Temple's bound for an excited level of HeH₅⁶⁺ as a piece of the triangular lattice

Nuclei 1–6, of charges 1, 1, 1, 1, 1, 2, are fixed in the xy plane at (0,0), (2,0), (3,1), (5,1), (6,0) and (7,1), with x in units of 0.6 and y in units of 0.6√3. An electron in ℝ³, at distances r₁, …, r₆ from them, has H = −½Δ − 1/r₁ − … − 1/r₅ − 2/r₆ in atomic units. We enclose the lowest level E that transforms like z under Cs, about the centroid, from a trial function's mean ⟨H⟩ and variance σ².

Bounds are rounded outwards (lower ones down, upper ones up), and gaps come from the printed numbers. Each basis's ⟨H⟩ and Eckart's numerator are rounded up, and ρ and Eckart's denominator down.

The point group is Cs, and no two sites are equivalent. The distances, which the sums use unrounded, are
site | to 1 | to 2 | to 3 | to 4 | to 5 | to 6 | others' charge/distance, summed
1 | 0 | 1.2 | 2.08 | 3.17 | 3.6 | 4.33 | 2.37
2 | 1.2 | 0 | 1.2 | 2.08 | 2.4 | 3.17 | 3.19
3 | 2.08 | 1.2 | 0 | 1.2 | 2.08 | 2.4 | 3.46
4 | 3.17 | 2.08 | 1.2 | 0 | 1.2 | 1.2 | 4.13
5 | 3.6 | 2.4 | 2.08 | 1.2 | 0 | 1.2 | 3.68
6 | 4.33 | 3.17 | 2.4 | 1.2 | 1.2 | 0 | 2.63

All trial functions below have E's symmetry. If ρ is at most the next level of that symmetry, then ⟨(H−E)(H−ρ)⟩ ≥ 0, so E ≥ ⟨H⟩ − σ²/(ρ − ⟨H⟩) once ⟨H⟩ < ρ. Birman–Schwinger with N Sturmian shells on each of the 6 sites and a bounded tail certifies these floors under the first three such levels:
N | lowest | second | third | time
2 | −3.72 | −3.36 | −3.15 | 20 ms
4 | −2.85 | −2.32 | −1.93 | 20 ms
6 | −2.75 | −2.19 | −1.85 | 70 ms
8 | −2.73 | −2.17 | −1.84 | 0.2 s
11 | −2.726 | −2.163 | −1.830 | 3.4 s
So take ρ = −2.17.

Now give each site Gaussians with exponents 0.025×2.5ʲ, j = 0–16 for p, 0–7 for d and 2–5 for f, and keep their combinations of that symmetry; the interval integrals take 13 s. Temple uses the Ritz vector, and Lehmann's bound is Temple's maximized over the basis, which grows in j or in angular momentum, whichever gives the smaller σ². The split is the percentage of σ² within 0.08 of a site, from 0.08 to 0.8, and beyond 0.8 (uncertified).
basis | size | ⟨H⟩ | σ² ≤ | split | Temple | Lehmann | its gap/(−E)
p, j≤4 | 30 | −2.707 | 0.101 | 1/63/36 | −2.90 | −2.86 | 5.6%
p, j≤6 | 42 | −2.7130 | 0.0451 | 2/46/52 | −2.797 | −2.786 | 2.7%
pd, j≤6 | 126 | −2.7241 | 0.00787 | 13/72/15 | −2.739 | −2.736 | 0.44%
pd, j≤8 | 150 | −2.72417 | 0.00237 | 13/38/49 | −2.7285 | −2.7282 | 0.15%
pdf, j≤8 | 222 | −2.724360 | 0.000558 | 60/24/16 | −2.72537 | −2.72531 | 0.035%
pdf, j≤11 | 240 | −2.724360 | 0.000133 | 7/27/66 | −2.72460 | −2.72457 | 0.0077%
pdf, j≤16 | 270 | −2.724360 | 0.000127 | 2/29/69 | −2.72459 | −2.72456 | 0.0073%
In the last row Temple's bound is 0.000127/0.554 ≈ 0.00023 under ⟨H⟩, and beats the Sturmian floor −2.726.

Raising the top exponent from 38 to 596 divides σ² by 4.2 and lifts Temple's bound by 0.00077, while the unrounded ⟨H⟩ moves by 7×10⁻⁷.

Leaving out some of the 270 functions moves the two unrounded bounds as follows:
left out | ⟨H⟩ rises by | Lehmann falls by
j>8 | 6.9×10⁻⁷ | 0.00075
exponents up to 0.0625 | 3.6×10⁻⁶ | 2.4×10⁻⁵
d | 0.0032 | 0.024
f | 0.00019 | 0.0028
those on {1} | 6.7×10⁻⁶ | 0.00011
those on {2} | 0.00018 | 0.0011
those on {3} | 0.00032 | 0.0034
those on {4} | 0.0019 | 0.033
those on {5} | 0.0013 | 0.013
those on {6} | 0.0039 | 0.010

The second level's floor from N = 2, −3.36, is under E itself and can't serve as ρ. With ρ = −2.32 from N = 4, Temple's last gap would be 0.00031 in place of 0.00023. Lehmann's method with two levels under ρ = −1.83 gives E ≥ −2.72448. Its floor for the second level of this symmetry, with the second Ritz value, puts that level in [−2.16037, −2.16009], which is [0.56399, 0.56439] above E. By Eckart's inequality, at most (⟨H⟩ − E)/(ρ − E) ≤ 0.00012/0.554 ≤ 0.00022 of the last Ritz vector's squared norm lies outside the true state. Altogether −2.72448 ≤ E ≤ −2.72436.